Temple and Schur bounds for Ni₅ as a triangular bipyramid

All 5 sites are Ni²⁺ (s = 1). H = Σ J Sᵢ·Sⱼ over 9 bonds (model values, cm⁻¹):
J = −10 on 2–3
J = 9 on 3–5
J = 8 on 1–4, 1–5, 2–4, 2–5, 3–4
J = −8 on 1–2
J = −7 on 1–3
Bound E(S), the lowest energy of total spin S, and find the ground state's spin.

Bounds are rounded outwards (lower ones down, upper ones up), and the squared elements w and the terms of Schur's sum are rounded up. Errors and differences come from the printed numbers.

With S(…) summing spins, H is H₀ = −10 S₂·S₃ − 8 S₁·S(2,3) + 8 S(1,2,3)·S(4,5) plus V = S₁·S₃ + S₃·S₅. If S(2,3), S(1,2,3) and S(4,5) have spins a, b and c, H₀ has Kambe's levels ε = −a(a+1) − 8 b(b+1) − 4 c(c+1) + 4 S(S+1) + 28. Piece by piece,
  S₃·S(1,5) ≥ −1×(2 + 1) = −3
So V ≥ −3.

By Weyl, a sector's nth level is at least its nth ε − 3; ρ is this bound for n = 2. Its first Kambe state has ⟨H⟩ = η ≥ E, where each bond of V adds J × projection factors × the dot product of the groups it joins. V's squared elements w to other states follow from 6j symbols, and only nonzero ones are listed. Temple gives E ≥ η − Σw/(ρ − η) if η < ρ. The Schur complement gives E ≥ L if L < ρ and Σ w/(ε − 3 − L) ≤ η − L.

S = 1, 15 multiplets: (a, b, c) = (2, 3, 2) at ε = −90, (2, 2, 2) at −42, (1, 2, 2) at −38, (2, 2, 1) at −26, …
  η = −90 + 1×(1/2)×2 + 1×(1/3)×(1/2)×(−8) = −271/3, between −90.333334 and −90.333333, and ρ = −45.
  To (2, 2, 2) at −42: w < 0.038889
  To (1, 2, 2) at −38: w < 0.11667
  To (2, 2, 1) at −26: w < 0.11667
  To (1, 2, 1) at −22: w = 7/20 = 0.35
  Temple: E ≥ −90.333334 − 0.622229/45.333333 ≥ −90.3471.
  Schur: L = −90.34382 works, as 0.038889/45.34382 + 0.11667/49.34382 + 0.11667/61.34382 + 0.35/65.34382 ≤ 0.000858 + 0.002365 + 0.001902 + 0.005357 = 0.010482 ≤ 0.010486.

S = 2, 15 multiplets: (a, b, c) = (2, 3, 2) at ε = −74, (2, 3, 1) at −58, (2, 2, 2) at −26, (1, 2, 2) at −22, …
  η = −74 + 1×(1/2)×2 + 1×(1/3)×(1/2)×(−6) = −74, and ρ = −61.
  To (2, 3, 1) at −58: w < 0.2223
  To (2, 2, 2) at −26: w = 1/10 = 0.1
  To (1, 2, 2) at −22: w = 3/10 = 0.3
  To (2, 2, 1) at −10: w < 0.07778
  To (1, 2, 1) at −6: w < 0.2334
  Temple: E ≥ −74 − 0.93348/13 ≥ −74.0719.
  Schur: L = −74.0303 works, as 0.2223/13.0303 + 0.1/45.0303 + 0.3/49.0303 + 0.07778/61.0303 + 0.2334/65.0303 ≤ 0.01707 + 0.00223 + 0.00612 + 0.00128 + 0.00359 = 0.03029 ≤ 0.0303.

Diagonalization certifies −90.3434242 ≤ E(1) ≤ −90.3434241. Errors from that upper end, relative to η − E ≈ −90.333333 + 90.3434241 = 0.0100911, with Schur and Ritz keeping the lowest Kambe states exactly:
  Weyl: ≥ −93 (26326%)
  Temple: ≥ −90.3471 (36%)
  1 state: ≥ −90.34382 (3.9%), ≤ −90.333333 (100%)
  2 states: ≥ −90.34381 (3.8%), ≤ −90.3341 (92%)
  3 states: ≥ −90.34367 (2.4%), ≤ −90.3364 (70%)
  5 states: ≥ −90.3434242 (<0.01%), ≤ −90.3434219 (0.022%)
With the true second level, about −43.610, in place of ρ, Temple's formula would give −90.333333 − 0.622229/46.723333 ≈ −90.3467, an error of 32%.

For other spins Weyl gives E(0) ≥ −53 from (2, 2, 2), E(3) ≥ −53 from (2, 3, 2), E(4) ≥ −21 from (2, 3, 2), and no less for the rest. So S = 1 is lowest, by between −74.0303 + 90.3434241 = 16.3131241 and −74 + 90.3434242 = 16.3434242 cm⁻¹.